The transverse-field Ising model on a 9-site fragment of the body-centred cubic lattice, at Γ = 1.5

With Pauli matrices on 9 sites, H = C − Γ Σ Xᵢ and C = Σ J ZᵢZⱼ over 14 bonds:
J = 2 on 1–2, 1–3, 3–4, 3–5, 4–7, 5–7
J = 1 on 4–6, 5–6
J = −1 on 2–4, 2–5, 6–8, 6–9, 7–8, 7–9
Bound the lowest energy E₀.

Bounds are rounded outwards (lower ones down, upper ones up), and the values g(b) are rounded down before they are summed. Errors come from the printed bounds.

C is least, −16, in 6 configurations, such as {1,2,4,5} down, which frustrates 1–2. So −16 − 9×1.5 = −29.5 ≤ E₀ ≤ −16. Give each site half of its bonds' energy, of size at most ½Σ|J|. Xᵢ anticommutes with that, so E₀ ≥ −2×√(1.5² + 1²) − 3×√(1.5² + 2²) − 4×√(1.5² + 3²) ≥ −24.522. That ignores frustration. Sharing out only 0.9C, and bounding the rest by C's minimum, E₀ ≥ −0.1×16 − 2×√(1.5² + 0.9²) − 3×√(1.5² + 1.8²) − 4×√(1.5² + 2.7²) ≥ −24.483.

No off-diagonal element is positive, so E₀ ≥ min Hψ/ψ over configurations, for any ψ > 0 (Barta). Take ψ = r^(C/2) with r = 0.78. If flipping site i raises C by 2bᵢ, then Hψ/ψ = Σ g(bᵢ) with g(b) = −b/2 − 1.5×0.78ᵇ, which is at least −3.338 at b = 6, −2.556 at 4, −1.913 at 2, −1.5 at 0, −1.466 at −2, −2.053 at −4, −3.661 at −6. The worst configuration at each value of C:
C | configurations | down spins of the worst | Hψ/ψ
−16 | 6 | {1,2,4,5} | 4g(6) + g(4) + 2g(2) + 2g(0) ≥ −22.734
−12 | 14 | {1,2,4,5,8} | 3g(6) + g(4) + 2g(2) + 2g(0) + g(−2) ≥ −20.862
−8 | 44 | {4,5} | g(6) + 3g(4) + 3g(2) + 2g(−4) ≥ −20.851
−4 | 114 | {1…5} | g(6) + g(4) + 4g(2) + g(0) + g(−4) + g(−6) ≥ −20.76
0 | 156 | {1…5,8} | g(4) + 4g(2) + g(0) + g(−2) + g(−4) + g(−6) ≥ −18.888
4 | 114 | {1,4,5,6,7} | g(6) + g(4) + g(0) + 4g(−2) + g(−4) + g(−6) ≥ −18.972
8 | 44 | {2} | 2g(2) + 3g(0) + g(−2) + 3g(−6) ≥ −20.775
12 | 14 | {2,8} | g(2) + 2g(0) + 2g(−2) + g(−4) + 3g(−6) ≥ −20.881
16 | 6 | {1,3…7} | 2g(0) + 2g(−2) + g(−4) + 4g(−6) ≥ −22.629
So Barta's bound is E₀ ≥ −22.734.

The eigenvector certifies −20.61541 ≤ E₀ ≤ −20.61540. It has mean X ≈ 0.52, and weight ≈ 0.65 on the 6 minima of C. Optimized Barta and Rayleigh bounds, with sizes counted after symmetry, and errors from that upper end relative to the 4.6154 that it gains below −16:
  log ψ ∝ C (1 parameter): −22.725 (46%) and −20.162 (9.8%)
  a weight per bond (8 parameters): −22.147 (33%) and −20.360 (5.5%)
  + ZᵢZⱼ at distance 2 (18 parameters): −21.042 (9.2%) and −20.534 (1.8%)
  + all ZᵢZⱼ (23 parameters): −20.980 (7.9%) and −20.548 (1.5%)
  + any function of each bᵢ (32 parameters): −20.708 (2.0%) and −20.598 (0.38%)
Minimizing ⟨H⟩ subject only to ⟨O†O⟩ ≥ 0 needs no enumeration. It gives −21.222 (13%; 76 moments) with O spanned by 1 and single Paulis, −21.198 (13%; 143 moments) with bond ZZ too and −20.643 (0.60%; 701 moments, 0.3 s) with all bond strings.

The two simple lower bounds at other fields, each retuned, with wC shared out among the sites and the rest bounded by C's minimum:
Γ | w | anticommutation ≥ | r | Barta ≥ | E₀ ≤
0.25 | 0.15 | −17.42 | 0.58 | −16.74 | −16.42
1 | 0.6 | −21.66 | 0.73 | −19.96 | −18.53
3 | 1 | −34.12 | 0.8611 | −33.00 | −30.14
10 | 1 | −92.46 | 0.9518 | −92.07 | −90.81